Ground-state bootstrap of a chain of quartic oscillators

On the whole of ℝ³, with ħ = 1, H = 0.5p_x² + 0.125p_y² + 0.5p_z² + V and
  V = 0.5(x² + y² + z²) + (x⁴ + y⁴ + z⁴) + 0.5[(x − y)⁴ + (y − z)⁴] + x.
Bound the ground energy E₀ on both sides.

Bounds, including derived ones, are rounded outwards (lower ones down, upper ones up). Widths, growth factors and percentages come from the printed numbers, and keep two significant digits.

Expanded, V = 1.5x⁴ − 2x³y + 3x²y² − 2xy³ + 2y⁴ − 2y³z + 3y²z² − 2yz³ + 1.5z⁴ + 0.5x² + 0.5y² + 0.5z² + x. The partial derivatives of V are
  V_x = 6x³ − 6x²y + 6xy² − 2y³ + x + 1
  V_y = −2x³ + 6x²y − 6xy² + 8y³ − 6y²z + 6yz² − 2z³ + y
  V_z = −2y³ + 6y²z − 6yz² + 6z³ + z
Stationarity, ⟨[H, O]⟩ = 0, gives
  O = xp_x: ⟨p_x²⟩ = 6⟨x⁴⟩ − 6⟨x³y⟩ + 6⟨x²y²⟩ − 2⟨xy³⟩ + ⟨x²⟩ + ⟨x⟩
  O = yp_y: ⟨p_y²⟩ = −8⟨x³y⟩ + 24⟨x²y²⟩ − 24⟨xy³⟩ + 32⟨y⁴⟩ − 24⟨y³z⟩ + 24⟨y²z²⟩ − 8⟨yz³⟩ + 4⟨y²⟩
  O = zp_z: ⟨p_z²⟩ = −2⟨y³z⟩ + 6⟨y²z²⟩ − 6⟨yz³⟩ + 6⟨z⁴⟩ + ⟨z²⟩
  O = p_x: 6⟨x³⟩ − 6⟨x²y⟩ + 6⟨xy²⟩ − 2⟨y³⟩ + ⟨x⟩ + 1 = 0
  O = p_y: −2⟨x³⟩ + 6⟨x²y⟩ − 6⟨xy²⟩ + 8⟨y³⟩ − 6⟨y²z⟩ + 6⟨yz²⟩ − 2⟨z³⟩ + ⟨y⟩ = 0
So E₀ = ⟨ε⟩, with ε = 4.5x⁴ − 6x³y + 9x²y² − 6xy³ + 6y⁴ − 6y³z + 9y²z² − 6yz³ + 4.5z⁴ + x² + y² + z² + 1.5x.

Every state has ⟨O†O⟩ ≥ 0, and the ground state also has ⟨O†[H, O]⟩ ≥ 0, as O cannot lower its energy. For O = ∂_x + W, with a polynomial W, these are ⟨P⟩ ≥ 0 and ⟨N⟩ ≥ 0, where
  P = xV_x + W² − W_x, N = ½V_xx − 2WV_x + 0.5W_x² + 0.125W_y² + 0.5W_z², and likewise in the other variables, with their own ⟨p²⟩ from above as the first term of P.

From below:
  O = ∂_x + 0.5 + 1.7x − 0.3y − 0.5x² + 0.3xy − 0.3y²: P₁ = 6.25x⁴ − 6.3x³y + 6.39x²y² − 2.18xy³ + 0.09y⁴ − 1.7x³ + 1.32x²y − 1.2xy² + 0.18y³ + 3.39x² − 0.72xy − 0.21y² + 3.7x − 0.6y − 1.45
  O = ∂_y + 0.3 − 0.3x + 4.1y − 0.3z − 0.1x² − 0.2y² + 0.2yz − 0.2z²: P₂ = 0.01x⁴ − 8x³y + 24.04x²y² − 0.04x²yz + 0.04x²z² − 24xy³ + 32.04y⁴ − 24.08y³z + 24.12y²z² − 8.08yz³ + 0.04z⁴ + 0.06x³ − 0.82x²y + 0.06x²z + 0.12xy² − 0.12xyz + 0.12xz² − 1.64y³ + 1.76y²z − 1.76yz² + 0.12z³ + 0.03x² − 2.46xy + 0.18xz + 20.69y² − 2.34yz − 0.03z² − 0.18x + 2.86y − 0.38z − 4.01
  O = ∂_z − 0.3y + 1.8z: P₃ = −2y³z + 6y²z² − 6yz³ + 6z⁴ + 0.09y² − 1.08yz + 4.24z² − 1.8
  ε − 0.5P₁ − 0.125P₂ − 0.5P₃ = 1.37375x⁴ − 1.85x³y + 2.8x²y² + 0.005x²yz − 0.005x²z² − 1.91xy³ + 1.95y⁴ − 1.99y³z + 2.985y²z² − 1.99yz³ + 1.495z⁴ + 0.8425x³ − 0.5575x²y − 0.0075x²z + 0.585xy² + 0.015xyz − 0.015xz² + 0.115y³ − 0.22y²z + 0.22yz² − 0.015z³ − 0.69875x² + 0.6675xy − 0.0225xz − 1.52625y² + 0.8325yz − 1.11625z² − 0.3275x − 0.0575y + 0.0475z + 2.12625
This is 1.73 plus a sum of squares, whose exact Gram matrix has size 9.
Hence E₀ ≥ 1.73.

From above:
  O = ∂_x + 2.99x − 0.409y − 0.076z: N₄ = −35.88x⁴ + 40.788x³y + 0.912x³z − 40.788x²y² − 0.912x²yz + 16.868xy³ + 0.912xy²z − 1.636y⁴ − 0.304y³z + 3.02x² − 5.182xy + 0.152xz + 3y² − 5.98x + 0.818y + 0.152z + 4.993848125
  O = ∂_y − 0.409x + 5.6y − 0.353z: N₅ = −1.636x⁴ + 27.308x³y − 1.412x³z − 72.108x²y² + 4.236x²yz + 73.744xy³ − 9.144xy²z + 4.908xyz² − 1.636xz³ − 89.6y⁴ + 72.848y³z − 71.436y²z² + 26.636yz³ − 1.412z⁴ + 3x² − 5.182xy + 0.8y² − 5.294yz + 3z² + 4.565945
  O = ∂_z − 0.076x − 0.353y + 2.95z: N₆ = −0.304xy³ + 0.912xy²z − 0.912xyz² + 0.912xz³ − 1.412y⁴ + 16.036y³z − 39.636y²z² + 39.636yz³ − 35.4z⁴ + 0.152xz + 3y² − 5.294yz + 3.1z² + 4.869714125
  −ε − 0.2N₄ − 0.1N₅ − 0.2N₆ + 0.13V_x + 0.03V_y = 2.8396x⁴ − 4.8884x³y − 0.0412x³z + 6.3684x²y² − 0.2412x²yz − 4.6872xy³ + 0.5496xy²z − 0.3084xyz² − 0.0188xz³ + 3.5696y⁴ − 4.4312y³z + 6.0708y²z² − 4.5908yz³ + 2.7212z⁴ + 0.72x³ − 0.6x²y + 0.6xy² − 0.02y³ − 0.18y²z + 0.18yz² − 0.06z³ − 1.904x² + 1.5546xy − 0.0608xz − 2.28y² + 1.5882yz − 1.92z² − 0.174x − 0.1336y − 0.0304z − 2.29930695
This is −3.16 plus a sum of squares, whose exact Gram matrix has size 10.
Hence E₀ ≤ 3.16.

Give weight 1 to x, y and z and weight 2 to each momentum. Both conditions, for all O up to a total weight, and stationarity, for products of two such O, form a semidefinite program in the moments. Its least and greatest ⟨H⟩ bound E₀, and its duals are checked exactly. The width between the bounds is relative to the zero-point energy, E₀ − min V ≈ 2.47.

constraints | free moments | lower | upper | width | seconds
⟨V⟩ with position moments only | 34 | −0.2963 | none | — | 0.02
weight 2, without ⟨O†[H, O]⟩ ≥ 0 | 28 | 1.79 | none | — | 0.04
weight 2 (13 operators) | 46 | 1.79 | 2.83 | 0.42 | 0.08
weight 3 (32 operators) | 134 | 2.1668 | 2.205 | 0.015 | 1
weight 4 (71 operators) | 263 | 2.170285 | 2.17074 | 1.8×10⁻⁴ | 22

Trial states give E₀ ≤ 2.218 (Hartree product) and E₀ ≤ 2.170300 (24 oscillator states a variable). The bootstrap's upper bound passes the first at weight 3.

With constraints left out at weight 3, each bound's distance from the opposite end of the best interval, [2.170285, 2.170300], grows by the factor in brackets:

restriction | lower | upper
no O above weight 2 mixes three variables | 2.1668 (×1.0) | 2.205 (×1.0)
⟨O†[H, O]⟩ ≥ 0 only to weight 2, stationarity kept | 1.79 (×110) | 2.83 (×19)
no O of weight 3 acts on y | 2.101 (×20) | 2.32 (×4.3)

The same constraints bound other means. The further columns are uncertified.

mean of | certified at weight 3 | a loose optimum at weight 2, without ⟨O†[H, O]⟩ ≥ 0 | Hartree product state
x | [−0.222, −0.210] | −0.17 | −0.21
y | [−0.0703, −0.0635] | −0.061 | −0.072
z | [−0.027, −0.014] | −0.020 | −0.025
x² | [0.2614, 0.2690] | 0.30 | 0.26
y² | [0.1166, 0.1198] | 0.13 | 0.11
z² | [0.2222, 0.2302] | 0.29 | 0.22
xy | [0.0359, 0.0404] | 0.031 | 0.015
yz | [0.0235, 0.0280] | 0.023 | 0.0018
xz | [0.0070, 0.0145] | 0.0091 | 0.0053

The covariance of x and y is in [0.0202, 0.0271], so they are correlated. The variance of z is at least 0.221, so the dipole sum rule makes its polarizability at least 4 × 0.221² ≥ 0.195. A Gaussian with variances 0.21, 0.1 and 0.21, centred at (−0.21, −0.07, −0.03), gives E₀ ≤ 2.2424, above the best upper bound by 2.9% of the zero-point energy.